Six particles with a Gaussian well: the lowest level of each permutation symmetry

Six particles of equal mass move in the three-dimensional continuum at zero total momentum, with H = Σpᵢ²/2m + Σv(rᵢⱼ) over 15 pairs and v(r) = −4 exp(−r²). Units are ħ = m = 1. Functions of their positions are sorted by Young diagrams, from the symmetric [6] to the antisymmetric [1,1,1,1,1,1]. Bound the bottom E of the spectrum for each diagram. Which orderings follow?

Bounds and ranges are rounded outwards (lower ends down, upper ends up). Gaps come from the printed numbers.

Pairs. At zero total momentum H is the sum over pairs of ap² + v with a = 2/6 (Hall–Post), so an even pair is above that operator's lowest even level, and an odd pair above its lowest odd one (0 if there is none). These are at least −1.208 and 0. On average, even pairs outnumber odd ones by the diagram's content, Σ(column − row).
Stars. H is also half the sum, over each choice of a central particle, of the others moving independently around it in ap² + v with a = 1/5 (Lévy-Leblond). They must fill its levels as if each column of the diagram were one kind of fermion. Let Fₙ be the sum of the lowest n states; labels such as 1p count the levels within a partial wave. A column of length n then contributes [(6 − n)Fₙ + nFₙ₋₁]/2. The lowest states are at or above −1.713 (1s), −0.514 (1p ×3) and −0.025 (2s).
diagram | content | even, odd pairs | pairs: E ≥
[6] | 15 | 15, 0 | −18.12
[5,1] | 9 | 12, 3 | −14.50
[4,2] | 5 | 10, 5 | −12.08
[4,1,1] | 3 | 9, 6 | −10.88
[3,3] | 3 | 9, 6 | −10.88
[3,2,1] | 0 | 7.5, 7.5 | −9.06
[3,1,1,1] | −3 | 6, 9 | −7.25
[2,2,2] | −3 | 6, 9 | −7.25
[2,2,1,1] | −5 | 5, 10 | −6.04
[2,1,1,1,1] | −9 | 3, 12 | −3.63
[1,1,1,1,1,1] | −15 | 0, 15 | 0
Stars beat pairs for none of these; for [1,1,1,1,1,1] they give 3 F₅ ≥ −9.84.

Upper bounds come from one determinant for each column, a product that has exactly that symmetry because the columns fill nested sets of oscillator orbitals, the lowest being exp(−r²/2s), filled in the order x, y, z, xx, xy, xz, yy, …. With Q quanta, their internal kinetic energy is (Q + 7.5)/2s, and their potential energy is a sum of Talmi integrals Iₖ, the means of v in the densities r²ᵏ exp(−r²/2s). As v is concave in r², any tangent α + λr² lies above it, and that solvable problem bounds E from the same side (envelope theory). The gap to the best lower bound is relative to the size of the lower bound. Where no s binds, separated particles give 0.
diagram | Q | ⟨V⟩ | s | E ≤ | envelope: E ≤ | gap
[6] | 0 | 15I₀ | 0.233 | −17.70 | −14.19 | 2.3%
[5,1] | 1 | 12I₀ + 3I₁ | 0.254 | −13.48 | −9.15 | 7.0%
[4,2] | 2 | (39/4)I₀ + (9/2)I₁ + (3/4)I₂ | 0.281 | −9.60 | −4.41 | 21%
[4,1,1] | 2 | 9I₀ + 6I₁ | 0.279 | −9.40 | −4.41 | 14%
[3,3] | 3 | (33/4)I₀ + (9/2)I₁ + (9/4)I₂ | 0.318 | −6.12 | −0.02 | 44%
[3,2,1] | 3 | 7I₀ + 7I₁ + I₂ | 0.313 | −5.76 | −0.02 | 36%
[3,1,1,1] | 3 | 6I₀ + 9I₁ | 0.309 | −5.48 | −0.02 | 24%
[2,2,2] | 4 | 5I₀ + 8I₁ + 2I₂ | 0.361 | −2.34 | – | 68%
[2,2,1,1] | 4 | (17/4)I₀ + (19/2)I₁ + (5/4)I₂ | 0.356 | −2.10 | – | 65%
[2,1,1,1,1] | 5 | (23/8)I₀ + (95/8)I₁ − (19/8)I₂ + (21/8)I₃ | – | 0 | – | –
[1,1,1,1,1,1] | 7 | (29/2)I₁ − 5I₂ + (11/2)I₃ | – | 0 | – | –

What follows. The bounds order 40 of the 55 pairs of diagrams, through chains of these steps: [6] is below [5,1]; [5,1] is below [4,2], [4,1,1] and [3,3]; [4,2] and [4,1,1] are below [3,2,1], [3,1,1,1], [2,2,2] and [2,2,1,1]; [3,3] is below [2,2,1,1] and [2,1,1,1,1]; [3,2,1] and [3,1,1,1] are below [2,1,1,1,1] and [1,1,1,1,1,1]; [2,2,2] and [2,2,1,1] are below [1,1,1,1,1,1]. The step from [6] to [5,1] costs between 3.2 and 4.7.